A sum of squares for free fermions on a sawtooth ring of three triangles

The c are fermion operators, and n = c†c. There are N particles. Enclose the lowest eigenvalue E₀ of
  (a) H = −3n₂ − 3n₄ − 3n₆ − (c†₁c₂ + c†₁c₃ + c†₁c₅ + c†₁c₆ + c†₂c₃ + c†₃c₄ + c†₃c₅ + c†₄c₅ + c†₅c₆ + h.c.); N = 2
  (b) H = −2n₂ − 2n₄ − 2n₆ − (c†₁c₂ + c†₁c₃ + c†₁c₅ + c†₁c₆ + c†₂c₃ + c†₃c₄ − 2c†₃c₅ + c†₄c₅ + c†₅c₆ + h.c.); N = 2

Bounds are rounded outwards (lower ones down, upper ones up). Unless stated otherwise, percentages come from the rounded numbers as printed.

(a) The aim is to write the energy as a constant plus squares A†A, whose means cannot be negative. H is unchanged by complex conjugation and the site permutations (1 3 5)(2 4 6) and (1 3)(4 6). Average the ground state over the group that these generate, and write ≃ between operators that then have equal means. Then H ≃ −9n₂ − 12c†₁c₂ − 6c†₁c₃. Take
  A₁ = 3c₃ + 3c₄ − 13c₅ + 4c₆
    A₁†A₁ = 9n₃ + 9n₄ + 169n₅ + 16n₆ + (9c†₃c₄ − 39c†₃c₅ + 12c†₃c₆ − 39c†₄c₅ + 12c†₄c₆ − 52c†₅c₆ + h.c.) ≃ 178n₁ + 25n₂ − 164c†₁c₂ − 78c†₁c₃ + 24c†₁c₄ + 24c†₂c₄
  A₂ = c†₁ + c†₂ + c†₃ + c†₄ + c†₅ + c†₆
    A₂†A₂ = 6 − n₁ − n₂ − n₃ − n₄ − n₅ − n₆ − (c†₁c₂ + c†₁c₃ + c†₁c₄ + c†₁c₅ + c†₁c₆ + c†₂c₃ + c†₂c₄ + c†₂c₅ + c†₂c₆ + c†₃c₄ + c†₃c₅ + c†₃c₆ + c†₄c₅ + c†₄c₆ + c†₅c₆ + h.c.) ≃ 6 − 3n₁ − 3n₂ − 12c†₁c₂ − 6c†₁c₃ − 6c†₁c₄ − 6c†₂c₄
  (Σn − 2) ≃ −2 + 3n₁ + 3n₂, whose mean is 0
Let W = A₁†A₁ + 4A₂†A₂ − 58(Σn − 2), and compare it with the energy term by term:
operator | coefficient in W | in 18H
c†₁c₂ | −164 + 4·(−12) = −212 | −216
c†₁c₃ | −78 + 4·(−6) = −102 | −108
n₂ | 25 + 4·(−3) − 58·3 = −161 | −162
n₁ | 178 + 4·(−3) − 58·3 = −8 | 0
c†₁c₄ | 24 + 4·(−6) = 0 | 0
c†₂c₄ | 24 + 4·(−6) = 0 | 0
1 | 4·6 − 58·(−2) = 140 | 0
So 18H ≃ W − 140 + 8n₁ − n₂ − 4c†₁c₂ − 6c†₁c₃. As ⟨W⟩ ≥ 0 and products of n's have means in [0, 1] and the other terms in [−½, ½], E₀ ≥ (−140 − 1 − 2 − 3)/18 = −73/9 ≥ −8.1112.

For an upper bound, take the state (unnormalized; a ket lists its sites' occupations, and its own creation operators stand in the order of those sites):
  2|110000⟩ − 2|100100⟩ − |100010⟩ − |100001⟩ − 2|011000⟩ − 5|010100⟩ − 3|010010⟩ − 4|010001⟩ − 2|001100⟩ − |001001⟩ + |000110⟩ + |000101⟩ on sites 1, 2, 3, 4, 5 and 6, with ⟨c†₁c₂⟩ = ⟨c†₄c₅⟩ = 17/71, ⟨c†₁c₃⟩ = ⟨c†₃c₄⟩ = 9/71, ⟨c†₁c₅⟩ = ⟨c†₃c₅⟩ = 8/71, ⟨c†₁c₆⟩ = 10/71, ⟨c†₂c₃⟩ = ⟨c†₅c₆⟩ = 14/71, ⟨n₂⟩ = 58/71, ⟨n₄⟩ = 35/71, ⟨n₆⟩ = 19/71
This gives −4·(17/71) − 4·(9/71) − 4·(8/71) − 2·(10/71) − 4·(14/71) = −212/71 from the hopping and −3·(58/71) − 3·(35/71) − 3·(19/71) = −336/71 from the site terms. So ⟨H⟩ = −548/71 ≤ −7.7183.

Hence −8.1112 ≤ E₀ ≤ −7.7183, a gap of 13% of the energy that the trial state gains by hopping (2.986). Numerically (uncertified) E₀ ≈ −7.7976, so the lower bound has 80% of the slack. Of the unrounded lower bound's slack in the ground state, in shares rounded to add up, the squares in turn hold 3%, 6%, and the leftover terms 91%.

(b) H is unchanged by complex conjugation and the site permutation (2 6)(3 5). Average the ground state over the group that these generate, and write ≃ between operators that then have equal means. Then H ≃ −4n₂ − 2n₄ − 4c†₁c₂ − 4c†₁c₃ − 4c†₂c₃ − 4c†₃c₄ + 4c†₃c₅. Take
  A₁ = 2c₁ + c₂ − 7c₃ + 3c₄ − 7c₅ + 2c₆
    A₁†A₁ = 4n₁ + n₂ + 49n₃ + 9n₄ + 49n₅ + 4n₆ + (2c†₁c₂ − 14c†₁c₃ + 6c†₁c₄ − 14c†₁c₅ + 4c†₁c₆ − 7c†₂c₃ + 3c†₂c₄ − 7c†₂c₅ + 2c†₂c₆ − 21c†₃c₄ + 49c†₃c₅ − 14c†₃c₆ − 21c†₄c₅ + 6c†₄c₆ − 14c†₅c₆ + h.c.) ≃ 4n₁ + 5n₂ + 98n₃ + 9n₄ + 12c†₁c₂ − 56c†₁c₃ + 12c†₁c₄ − 42c†₂c₃ + 18c†₂c₄ − 42c†₂c₅ + 4c†₂c₆ − 84c†₃c₄ + 98c†₃c₅
  A₂ = 4c₁ − 2c₃ + c₅ − 3c₆
    A₂†A₂ = 16n₁ + 4n₃ + n₅ + 9n₆ − (8c†₁c₃ − 4c†₁c₅ + 12c†₁c₆ + 2c†₃c₅ − 6c†₃c₆ + 3c†₅c₆ + h.c.) ≃ 16n₁ + 9n₂ + 5n₃ − 24c†₁c₂ − 8c†₁c₃ − 6c†₂c₃ + 12c†₂c₅ − 4c†₃c₅
  A₃ = 5c†₁ + c†₂ − 2c†₃ + 4c†₄ + 5c†₅ + 8c†₆
    A₃†A₃ = 135 − 25n₁ − n₂ − 4n₃ − 16n₄ − 25n₅ − 64n₆ − (5c†₁c₂ − 10c†₁c₃ + 20c†₁c₄ + 25c†₁c₅ + 40c†₁c₆ − 2c†₂c₃ + 4c†₂c₄ + 5c†₂c₅ + 8c†₂c₆ − 8c†₃c₄ − 10c†₃c₅ − 16c†₃c₆ + 20c†₄c₅ + 32c†₄c₆ + 40c†₅c₆ + h.c.) ≃ 135 − 25n₁ − 65n₂ − 29n₃ − 16n₄ − 90c†₁c₂ − 30c†₁c₃ − 40c†₁c₄ − 76c†₂c₃ − 72c†₂c₄ + 22c†₂c₅ − 16c†₂c₆ − 24c†₃c₄ + 20c†₃c₅
  (Σn − 2) ≃ −2 + n₁ + 2n₂ + 2n₃ + n₄, whose mean is 0
Let W = 4A₁†A₁ + 13A₂†A₂ + A₃†A₃ − 216(Σn − 2):
operator | in W | in 90H
c†₁c₂ | 4·12 + 13·(−24) − 90 = −354 | −360
c†₁c₃ | 4·(−56) + 13·(−8) − 30 = −358 | −360
c†₂c₃ | 4·(−42) + 13·(−6) − 76 = −322 | −360
c†₃c₄ | 4·(−84) − 24 = −360 | −360
c†₃c₅ | 4·98 + 13·(−4) + 20 = 360 | 360
n₂ | 4·5 + 13·9 − 65 − 216·2 = −360 | −360
n₄ | 4·9 − 16 − 216 = −196 | −180
n₁ | 4·4 + 13·16 − 25 − 216 = −17 | 0
c†₁c₄ | 4·12 − 40 = 8 | 0
c†₂c₄ | 4·18 − 72 = 0 | 0
c†₂c₅ | 4·(−42) + 13·12 + 22 = 10 | 0
c†₂c₆ | 4·4 − 16 = 0 | 0
n₃ | 4·98 + 13·5 − 29 − 216·2 = −4 | 0
1 | 135 − 216·(−2) = 567 | 0
So 90H ≃ W − 567 + 17n₁ + 4n₃ + 16n₄ − 6c†₁c₂ − 2c†₁c₃ − 8c†₁c₄ − 38c†₂c₃ − 10c†₂c₅. Thus E₀ ≥ (−567 − 3 − 1 − 4 − 19 − 5)/90 = −599/90 ≥ −6.6556.

For an upper bound, fill the orthogonal orbitals (2, 2, 1, 2, 1, 2) and (0, −1, −1, 0, 1, 1). Then γᵢⱼ = ⟨c†ᵢcⱼ⟩ is the sum of vᵢvⱼ/|v|² over the orbitals v, so γ₁₁ = γ₄₄ = γ₁₂ = γ₁₆ = 2/9, γ₂₂ = γ₆₆ = 17/36, γ₃₃ = γ₅₅ = 11/36, γ₁₃ = γ₁₅ = γ₃₄ = γ₄₅ = 1/9, γ₂₃ = γ₅₆ = 13/36, γ₃₅ = −7/36. This gives −4·(2/9) − 8·(1/9) − 4·(13/36) + 4·(−7/36) = −4 from the hopping and −4·(17/36) − 2·(2/9) = −7/3 from the site terms. So ⟨H⟩ = −19/3 ≤ −6.3333.

Hence −6.6556 ≤ E₀ ≤ −6.3333, a gap of 8.1% of the energy that the trial state gains by hopping (4). Numerically E₀ ≈ −6.3641, so the lower bound has 90% of the slack. The squares hold 4%, under 1%, 9%, and the leftover terms 87%.